Forces and potentials from energy bounds for ¹A₁′, ³E₁′ and ¹E₁′ in two electrons on five charges 5/4 (regular pentagon, R = 1.5 bohr)

Two electrons move in the continuum around fixed point charges: X(1), X(2), X(3), X(4) and X(5) go round a regular pentagon of side R, where R = 1.5. In atomic units Ĥ = h₁ + h₂ + 1/r₁₂, with h = −∇²/2 − (5/4)/r_X(1) − (5/4)/r_X(2) − (5/4)/r_X(3) − (5/4)/r_X(4) − (5/4)/r_X(5). Energies omit the Coulomb energy among the centres, 5·(25/16)/1.5 + 5·(25/16)/2.427 ≈ 8.427. The point group is D5h, with X(1) at (1.28, 0, 0) and the others placed by symmetry. In each of the sectors ¹A₁′ (totally symmetric), ³E₁′ (transforming like x) and ¹E₁′, the levels are E₀ ≤ E₁ ≤ …, with each multiplet counted once. What does an enclosure of E₀ prove about the exact state?

Bounds are rounded outwards (lower ones and ρ down, upper ones up), and the factor 2λ + 2c − s is rounded up. Relative widths come from the printed numbers.

Certified lower bounds on the levels of h include −4.007 (1a₁′), −3.288 (1e₁′), −2.373 (1e₂′), −2.057 (2a₁′) and −1.595 (2e₁′). Their sums bound the levels of Ĥ, as the repulsion is positive. Bazley's projection, 1/r₁₂ ≥ (Q r₁₂ Q)⁻¹ with Q spanned by the pairs of 36 orbitals, restores part of it:

sector | some low configurations without repulsion | Bazley's E₀ ≥ | Bazley's E₁ ≥
¹A₁′ | (1a₁′)² −8.014, (1e₁′)² −6.576, 1a₁′ 2a₁′ −6.064 | −7.338 | −5.914
³E₁′ | 1a₁′ 1e₁′ −7.295, 1e₁′ 1e₂′ −5.661, 1a₁′ 2e₁′ −5.602 | −6.805 | −5.252
¹E₁′ | 1a₁′ 1e₁′ −7.295, 1e₁′ 1e₂′ −5.661, 1a₁′ 2e₁′ −5.602 | −6.548 | −5.241

A normalized ψ of K correlated Gaussians has λ = ⟨Ĥ⟩ and r = (Ĥ − λ)ψ. Even with half its kinetic energy, h is certified to stay above −4.9. So with T the electrons' kinetic energy and any s > 0, Ĥ + c ≥ (T + s)/2 for c = 9.8 + s/2. Given ρ ≤ E₁ and μ ≥ ⟨r|(Ĥ + c)⁻¹|r⟩, the weighted Temple inequality bounds λ − E₀ by ε = μ(ρ + c)/(ρ − λ). Where Bazley's bound on E₀ is closer, ε is the distance to that. The part χ of ψ orthogonal to the exact state lies above ρ and has ⟨χ|Ĥ − E₀|χ⟩ ≤ ε, so ‖χ‖² ≤ b = ε/(ρ − λ) and ⟨χ|T|χ⟩ ≤ τ = 2ε + (2λ + 2c − s)b. By hydrogen's inequality ⟨χ|1/r|χ⟩ ≤ ‖χ‖‖∇χ‖, its 1/r₁₂ is at most √(bτ), and its Σ1/r over both electrons twice that. For an operator A ≥ 0, √⟨A⟩ obeys the triangle inequality, so the exact mean lies between the two values (√⟨ψ|A|ψ⟩ ± √⟨χ|A|χ⟩)², once the larger is divided by 1 − b. Each step is rounded outwards, with μ covering the rounding of λ, and each ± has one more unit in its last digit for the rounding of the root before it. Each Σ1/r is averaged over equivalent centres.

¹A₁′ has ρ = −5.914, s = 2 and c = 10.8. Some smaller bases give:

K | λ | μ | ε | b | τ | √(T in ψ) ± √τ | exact T
8 | −7.3157 | 0.00710 | 0.0223 | 0.0160 | 0.125 | 1.339 ± 0.355 | [0.9, 3.0]
16 | −7.31823 | 0.00127 | 0.00442 | 0.00315 | 0.0245 | 1.340 ± 0.158 | [1.39, 2.26]
32 | −7.318636 | 0.000164 | 0.000571 | 0.000407 | 0.00317 | 1.3407 ± 0.0565 | [1.64, 1.96]

At K = 64 (39 s), λ = −7.3186906 and μ = 1.47×10⁻⁵. Rounding up, ε = 0.0000512, b = 0.0000512/1.4046906 = 3.65×10⁻⁵, τ = 2·0.0000512 + 4.97·3.65×10⁻⁵ = 0.000284 and √(bτ) = 0.000102.

A | mean in ψ | its root ± √(bound in χ) | exact mean | relative width
T | 1.79768 | 1.3408 ± 0.0170 | [1.752, 1.844] | 5.1%
1/r₁₂ | 0.63091 | 0.7943 ± 0.0102 | [0.614, 0.648] | 5.4%
Σ1/r_X(1) | 1.55956 | 1.2488 ± 0.0144 | [1.523, 1.596] | 4.7%

³E₁′ has ρ = −5.252, s = 2 and c = 10.8. Some smaller bases give:

K | λ | μ | ε | b | τ | √(T in ψ) ± √τ | exact T
8 | −6.7938 | 0.00962 | 0.0112 | 0.00727 | 0.0662 | 1.544 ± 0.259 | [1.6, 3.3]
16 | −6.79723 | 0.00237 | 0.00777 | 0.00503 | 0.0458 | 1.544 ± 0.216 | [1.7, 3.2]
32 | −6.79804 | 0.000410 | 0.00148 | 0.000958 | 0.00872 | 1.5444 ± 0.0935 | [2.10, 2.69]

At K = 64 (38 s), λ = −6.798190 and μ = 4.84×10⁻⁵. Rounding up, ε = 0.000174, b = 0.000174/1.546190 = 0.000113, τ = 2·0.000174 + 6.01·0.000113 = 0.00103 and √(bτ) = 0.000342.

A | mean in ψ | its root ± √(bound in χ) | exact mean | relative width
T | 2.38522 | 1.5444 ± 0.0322 | [2.28, 2.49] | 8.8%
1/r₁₂ | 0.48077 | 0.6934 ± 0.0186 | [0.455, 0.508] | 11%
Σ1/r_X(1) | 1.54627 | 1.2435 ± 0.0263 | [1.48, 1.62] | 9.1%

¹E₁′ has ρ = −5.241, s = 2 and c = 10.8. Some smaller bases give:

K | λ | μ | ε | b | τ | √(T in ψ) ± √τ | exact T
16 | −6.5073 | 0.00397 | 0.0175 | 0.0139 | 0.127 | 1.508 ± 0.358 | [1.3, 3.6]
32 | −6.50879 | 0.000677 | 0.00297 | 0.00235 | 0.0215 | 1.508 ± 0.148 | [1.84, 2.75]
64 | −6.509035 | 0.000107 | 0.000470 | 0.000371 | 0.00339 | 1.5085 ± 0.0584 | [2.10, 2.46]

At K = 128 (140 s), λ = −6.5090704 and μ = 1.21×10⁻⁵. Rounding up, ε = 0.0000531, b = 0.0000531/1.2680704 = 4.19×10⁻⁵, τ = 2·0.0000531 + 6.59·4.19×10⁻⁵ = 0.000383 and √(bτ) = 0.000127.

A | mean in ψ | its root ± √(bound in χ) | exact mean | relative width
T | 2.27577 | 1.5086 ± 0.0197 | [2.21, 2.34] | 5.7%
1/r₁₂ | 0.70682 | 0.8407 ± 0.0114 | [0.687, 0.727] | 5.7%
Σ1/r_X(1) | 1.51867 | 1.2323 ± 0.0161 | [1.479, 1.559] | 5.3%

The total energy E is E₀ ∈ [λ − ε, λ] plus the centres' own [8.4272, 8.4273]. The virial theorem gives the force on a uniform stretch, −R dE/dR = E + ⟨T⟩:

state | E | E + ⟨T⟩ | dE/dR | the frame tends to
¹A₁′ | [1.1084, 1.1087] | [2.8604, 2.9527] | [−1.969, −1.906] | expand
³E₁′ | [1.6288, 1.6292] | [3.9088, 4.1192] | [−2.75, −2.60] | expand
¹E₁′ | [1.9180, 1.9183] | [4.1280, 4.2583] | [−2.839, −2.752] | expand

The exact means are ordered (with overlapping ones in braces) as follows.
T: ¹A₁′ < {¹E₁′, ³E₁′}
1/r₁₂: ³E₁′ < ¹A₁′ < ¹E₁′
Σ1/r_X(1): {¹E₁′, ³E₁′, ¹A₁′}